Proving Temple's hypothesis for ¹A′, ³A′ and ³A″ in HeH₃³⁺ (trans chain, R = 1.5 bohr)

Two electrons move in the continuum around fixed nuclei: H(1), He, H(2) and H(3) form a chain with bonds R, bond angles of 120° and a dihedral angle of 180°, where R = 1.5. In atomic units Ĥ = h₁ + h₂ + 1/r₁₂, with h = −∇²/2 − 1/r_H(1) − 2/r_He − 1/r_H(2) − 1/r_H(3). Energies omit the nuclear repulsion, 1/1.5 + 2·2/1.5 + 1/2.598 + 2/2.598 + 1/3.969 ≈ 4.740. The point group is Cs, with H(1) at (1.35, 1.30, 0), He at (0.60, 0, 0), H(2) at (−0.90, 0, 0) and H(3) at (−1.65, −1.30, 0). In each of the sectors ¹A′ (totally symmetric), ³A′ and ³A″ (transforming like z), the levels are E₀ ≤ E₁ ≤ …, with each multiplet counted once. How much repulsion must a bound on E₁ keep for Temple's inequality to bound E₀?

Bounds are rounded outwards (lower ones and ρ down, upper ones up). Gaps and widths come from the printed numbers, and the gaps are rounded up.

For a normalized ψ of K symmetrized correlated Gaussians, λ = ⟨Ĥ⟩ is an upper bound and r = (Ĥ − λ)ψ is the residual. If λ < ρ ≤ E₁, then (Ĥ − E₀)(Ĥ − ρ) ≥ 0, which gives Temple's E₀ ≥ λ − ‖r‖²/(ρ − λ). Even with half its kinetic energy, h is certified to stay above −6.3. So with T the electrons' kinetic energy and any s > 0, Ĥ + c ≥ (T + s)/2 for c = 12.6 + s/2. Dividing the product by Ĥ + c discounts the residual's short wavelengths, and gives the weighted bound E₀ ≥ λ − μ(ρ + c)/(ρ − λ) for a certified μ ≥ 2⟨r|(T + s)⁻¹|r⟩. Both norms are rounded up far enough to cover the rounding of λ.

The states of h below −0.89 are counted by the eigenvalues above 1 of its Birman–Schwinger kernel. Expanding that in 1540 Sturmians, with a bound on the rest, shows that eigenvalue number 16 is at most 0.965, so there are only 15: 11×a′ + 4×a″. Gaussian orbitals |i⟩ approximate those, and 10×a′ + 4×a″ more, marked °, allow for correlation. Bounds on their residuals prove h ≥ Σ eᵢ|i⟩⟨i| − 0.89(1 − P), where P projects on all 29. These are the main ones used below, with their radius about the centre of charge, their mean inverse distance from each kind of centre (which shows where they sit) and their e:

orbital | √⟨r²⟩ | ⟨1/r_H(1)⟩ | ⟨1/r_He⟩ | ⟨1/r_H(2)⟩ | ⟨1/r_H(3)⟩ | e
1a′ | 1.00 | 0.68 | 1.96 | 0.73 | 0.40 | −3.752
2a′ | 1.63 | 0.48 | 0.70 | 1.15 | 0.78 | −2.514
3a′ | 1.96 | 1.05 | 0.81 | 0.52 | 0.33 | −2.075
4a′ | 2.15 | 0.48 | 0.57 | 0.65 | 0.76 | −1.833
1a″ | 1.9 | 0.48 | 0.68 | 0.57 | 0.39 | −1.800
5a′ | 2.5 | 0.38 | 0.63 | 0.46 | 0.57 | −1.451
7a′ | 2.9 | 0.44 | 0.43 | 0.60 | 0.42 | −1.270
2a″ | 2.6 | 0.41 | 0.45 | 0.47 | 0.44 | −1.261
3a″ | 2.9 | 0.35 | 0.42 | 0.40 | 0.31 | −1.097
9a′ | 3.6 | 0.39 | 0.41 | 0.34 | 0.27 | −1.031
4a″ | 3.8 | 0.31 | 0.38 | 0.34 | 0.28 | −0.978
15a′° | 2.6 | 0.46 | 0.67 | 1.06 | 0.50 | −0.543
17a′° | 2.9 | 0.43 | 0.75 | 0.75 | 0.40 | −0.397

Without repulsion a configuration has its bare energy, the sum of its e. A state with an electron outside P is only known to lie above −3.752 − 0.89 = −4.642, a ceiling on every bound from these orbitals. Bazley's projection restores part of the repulsion: by Cauchy–Schwarz, 1/r₁₂ is at least the operator that is (Q r₁₂ Q)⁻¹ on a set Q of configurations and 0 elsewhere, so that replacement lowers every level. A bound is set either by an eigenvalue of the matrix inside Q or by something left outside. Q starts from the lowest two configurations. Each later step adds the lowest one outside if that holds the bound down, and otherwise the one that gains most at that step. The first few give a certificate: with their bare energies D on a diagonal and a rounded matrix M ≥ Q r₁₂ Q, completing squares in D + M⁻¹ − x leaves as many negative ones as there are eigenvalues below x. That is done with the exact M⁻¹ and shown rounded, without terms under 0.0005, and rounding M and x can leave it a little below the table's row for the same configurations. The conclusions use each table's last row, and not these short certificates. Each table also shows how far below λ the two bounds on E₀ fall with that ρ, rounded up.

¹A′ has 21·22/2 (a′⊗a′) + 8·9/2 (a″⊗a″) = 267 configurations. With K = 256 (33 s), λ = −6.423358, ‖r‖² = 0.0911, s = 2, c = 13.6 and μ = 1.26×10⁻⁵.

added to Q | its bare energy | ρ set by | ρ | ρ − λ | Temple gap | weighted gap
nothing |  | 1a′ 2a′ | −6.266 | 0.157358 | 0.579 | 0.000588
(1a′)² | −3.752 − 3.752 = −7.504 | 1a′ 2a′ | −6.266 | 0.157358 | 0.579 | 0.000588
1a′ 2a′ | −3.752 − 2.514 = −6.266 | 1a′ 3a′ | −5.827 | 0.596358 | 0.153 | 0.000165
1a′ 3a′ | −3.752 − 2.075 = −5.827 | Q's matrix | −5.688 | 0.735358 | 0.124 | 0.000136
1a′ 5a′ | −3.752 − 1.451 = −5.203 | Q's matrix | −5.678 | 0.745358 | 0.123 | 0.000134
1a′ 7a′ | −3.752 − 1.270 = −5.022 | Q's matrix | −5.668 | 0.755358 | 0.121 | 0.000133
1a′ 15a′° | −3.752 − 0.543 = −4.295 | Q's matrix | −5.660 | 0.763358 | 0.120 | 0.000132
all 267 |  | Q's matrix | −5.619 | 0.804358 | 0.114 | 0.000126

Dropping the repulsion already gives ρ > λ. For the first three, with x = −5.689:

rows of M | rows of M⁻¹, to four decimals | diagonal of D + M⁻¹ − x
1.111  −0.189  −0.242 | 0.9438  0.0945  0.1271 | −0.8712
−0.189  1.794  0.070 | 0.0945  0.5677  −0.0097 | −0.0093
−0.242  0.070  1.745 | 0.1271  −0.0097  0.5911 | 0.4531

The quadratic form is about −0.871(v₁ − 0.108v₂ − 0.146v₃)² + 0.472(v₃ + 0.009v₂)² + 0.0010v₂². Outside Q nothing is below 1a′ 4a′ at −5.585, so E₁ ≥ −5.689, against the table's −5.688.

³A′ has 21·20/2 (a′⊗a′) + 8·7/2 (a″⊗a″) = 238 configurations. With K = 256 (34 s), λ = −5.733515, ‖r‖² = 0.129, s = 2, c = 13.6 and μ = 2.42×10⁻⁵.

added to Q | its bare energy | ρ set by | ρ | ρ − λ | Temple gap | weighted gap
nothing |  | 1a′ 3a′ | −5.827 | −0.093485 | no bound | no bound
1a′ 2a′ | −3.752 − 2.514 = −6.266 | Q's matrix | −5.783 | −0.049485 | no bound | no bound
1a′ 3a′ | −3.752 − 2.075 = −5.827 | 1a′ 4a′ | −5.585 | 0.148515 | 0.869 | 0.001307
1a′ 4a′ | −3.752 − 1.833 = −5.585 | Q's matrix | −5.316 | 0.417515 | 0.309 | 0.000481
1a′ 9a′ | −3.752 − 1.031 = −4.783 | Q's matrix | −5.309 | 0.424515 | 0.304 | 0.000473
1a′ 17a′° | −3.752 − 0.397 = −4.149 | Q's matrix | −5.306 | 0.427515 | 0.302 | 0.000470
3a′ 5a′ | −2.075 − 1.451 = −3.526 | Q's matrix | −5.303 | 0.430515 | 0.300 | 0.000467
all 238 |  | Q's matrix | −5.271 | 0.462515 | 0.279 | 0.000436

In this order it takes two configurations to lift ρ above λ. For the first three, with x = −5.317:

rows of M | rows of M⁻¹, to four decimals | diagonal of D + M⁻¹ − x
2.070  −0.035  −0.254 | 0.4898  0.0070  0.0535 | −0.4592
−0.035  1.956  0.063 | 0.0070  0.5118  −0.0131 | 0.0018
−0.254  0.063  2.318 | 0.0535  −0.0131  0.4376 | 0.1696

The quadratic form is about −0.459(v₁ − 0.015v₂ − 0.116v₃)² + 0.176(v₃ − 0.070v₂)² + 0.0010v₂². Outside Q nothing is below 1a′ 5a′ at −5.203, so E₁ ≥ −5.317, against the table's −5.316.

³A″ has 21·8 (a′⊗a″) = 168 configurations. With K = 256 (50 s), λ = −5.00751, ‖r‖² = 0.101, s = 5, c = 15.1 and μ = 5.50×10⁻⁵.

added to Q | its bare energy | ρ set by | ρ | ρ − λ | Temple gap | weighted gap
nothing |  | 1a′ 2a″ | −5.013 | −0.00549 | no bound | no bound
1a′ 1a″ | −3.752 − 1.800 = −5.552 | 1a′ 2a″ | −5.013 | −0.00549 | no bound | no bound
1a′ 2a″ | −3.752 − 1.261 = −5.013 | 1a′ 3a″ | −4.849 | 0.15851 | 0.638 | 0.00356
1a′ 3a″ | −3.752 − 1.097 = −4.849 | 1a′ 4a″ | −4.730 | 0.27751 | 0.364 | 0.00206
1a′ 4a″ | −3.752 − 0.978 = −4.730 | ceiling | −4.642 | 0.36551 | 0.277 | 0.00158

In this order it takes two configurations to lift ρ above λ. For the first three, with x = −4.642:

rows of M | rows of M⁻¹, to four decimals | diagonal of D + M⁻¹ − x
2.03  −0.18  −0.10 | 0.4964  0.0329  0.0173 | −0.4136
−0.18  2.72  −0.01 | 0.0329  0.3698  0.0024 | −0.0012
−0.10  −0.01  2.89 | 0.0173  0.0024  0.3466 | 0.1396

The quadratic form is about −0.414(v₁ − 0.080v₂ − 0.042v₃)² + 0.140(v₃ + 0.027v₂)² + 0.0014v₂². Outside Q nothing is below 1a′ 4a″ at −4.730, so E₁ ≥ −4.73.

Below, E₀ is enclosed by λ and the smallest gap. Separate Ritz calculations bound E₁ from above. The width of E₀'s enclosure is given relative to the ionization energy (the ion's ground energy, from a separate trial function, less this level's upper bound: −3.750 + 6.423 = 2.673 for ¹A′, −3.750 + 5.733 = 1.983 for ³A′, −3.750 + 5.007 = 1.257 for ³A″).

sector | leading configurations of E₀ → E₁ (uncertified) | E₀ | width | E₁ | E₁ − E₀
¹A′ | (1a′)² (92%) → 1a′ 2a′ (89%) | [−6.423484, −6.423358] | 0.0047% | [−5.619, −5.590] | [0.804, 0.834]
³A′ | 1a′ 2a′ (97%) → 1a′ 3a′ (97%) | [−5.733951, −5.733515] | 0.022% | [−5.271, −5.260] | [0.462, 0.474]
³A″ | 1a′ 1a″ (95%) → not identified | [−5.00909, −5.00751] | 0.13% | [−4.642, −4.595] | [0.365, 0.415]

The second Ritz value of ψ's Gaussians, −5.245 in ³A′, is above E₁ and would be a false ρ. The lowest triplet is ³A′, as the same methods give ³A″ ≥ −5.00909.